A spin glass with local fields on the two-leg ladder, repeating every 24 sites

The infinite two-leg ladder consists of the integer points (x, y) with y = 0 or 1, with metric R² = x² + y². Spins σ = ±1 have H = −Σ J σσ′ − Σ η σ, with bonds on the pairs at R² = 1. The couplings have period (12,0). A cell's sites are a (0,0), b (1,0), c (2,0), d (3,0), e (4,0), f (5,0), g (6,0), h (7,0), i (8,0), j (9,0), k (10,0), l (11,0), m (0,1), n (1,1), o (2,1), p (3,1), q (4,1), r (5,1), s (6,1), t (7,1), u (8,1), v (9,1), w (10,1), x (11,1). Two letters name a bond, which may cross into the next cell. Unless listed, J = 1 and η = 0.

Sample 1: J = −1 on bc, fr, lx; η = −1 on d, e, n; η = 1 on f, k; η = −2 on a, r.
Sample 2: J = −1 on bn, de, eq, mn; η = −1 on a, g, p; η = 1 on f, l, n, o, t; η = −2 on d, v; η = 2 on s.
Sample 3: J = −1 on am, de, kl, kw; η = −1 on i, u; η = −2 on d, f, h, k, m, n, p, q, r, s, v; η = 2 on g.
Sample 4: J = −1 on jk, jv, rs; η = −1 on b, c, h, t; η = 1 on k, n; η = 2 on a, f, g, j, u, v, w.

Bound each sample's ground-state energy per cell, E₀, over all configurations of the infinite lattice.

Per cell, E = −S + 2W, where S is the sum of the strengths |J| and |η|, and W is that sum over the broken (positive) terms. A loop with a negative product of J, or a path [a…b] with a negative product of J and its two end fields, must break one of these terms. If such loops and paths are weighted so that those through each term add to at most its strength, their total weight is at most W. Those tried here repeat no letter, paths have at most 6 terms, and loops must close in the infinite lattice.

Sample 1 has S = 45. Its shortest candidate has 3 terms ([ef]), and the best weights give W ≥ 1. Breaking ef in every cell would pay for it, but gives alxm no break. Allowing up to 4, 5, 6 terms (9, 14, 29 candidates) gives 9/2, 9/2, 5.
The certificate puts weight 1 on [ef], bcon, fgsr; 1/2 on alxm, klxw, [alk], [kwxmn]. So E₀ ≥ −45 + 2·5 = −35.
Setting σ = −1 only on a, b, c, d, e, l, m, n, o, p, q, r breaks bc, ef, kl, mx, rs, so W = 5 and E₀ = −35. The shortest loops and paths proved 20% of W.

Sample 2 has S = 50. Its shortest candidates have 3 terms ([al], [fg], [gs], [op]), and the best weights give W ≥ 3. Breaking al, op, g in every cell (a single letter is a field) would pay for these, but gives bcon no break. Allowing up to 4, 5, 6 terms (12, 31, 60 candidates) gives 6, 6, 7.
The certificate puts weight 1 on [al], [fg], [op], bcon, efrq, [stuv], [thijv]. So E₀ ≥ −50 + 2·7 = −36.
Setting σ = +1 only on e, f, g, h, n, r, s, t breaks hi, no, qr, tu, g, l, o, so W = 7 and E₀ = −36. The shortest loops and paths proved 43% of W. A ground state can break terms with spare strength only at zero density, and here these are ab, am, cd, de, dp, gh, gs, iu, jk, kl, kw, lx, mn, mx, pq, rs, vw, wx, d, n, s.

Sample 3 has S = 62. Its shortest candidates have 3 terms ([fg], [gh], [gs]), and the best weights give W ≥ 2. Breaking g in every cell would pay for these, but gives abnm no break. Allowing up to 4, 5 terms (13, 32 candidates) gives 5, 6.
The certificate puts weight 1 on [fg], [gs], abnm, deqp, jkwv, [klxm]. So E₀ ≥ −62 + 2·6 = −50.
Setting σ = −1 on the whole cell breaks am, de, kl, kw, g, so W = 6 and E₀ = −50. The shortest loops and paths proved 33% of W.

Sample 4 has S = 56. Its shortest candidates have 3 terms ([ab], [bn], [gh], [jk], [jv], [tu]), and the best weights give W ≥ 5. Breaking gh, jk, jv, tu, b in every cell would pay for these, but gives fgsr no break. Allowing up to 4 terms (21 candidates) gives 7.
The certificate puts weight 1 on [ab], [gh], [jk], [jv], [tu], fgsr, [con]. So E₀ ≥ −56 + 2·7 = −42.
Setting σ = +1 on the whole cell breaks jk, jv, rs, b, c, h, t, so W = 7 and E₀ = −42. The shortest loops and paths proved 71% of W.

All this took 0.3 s.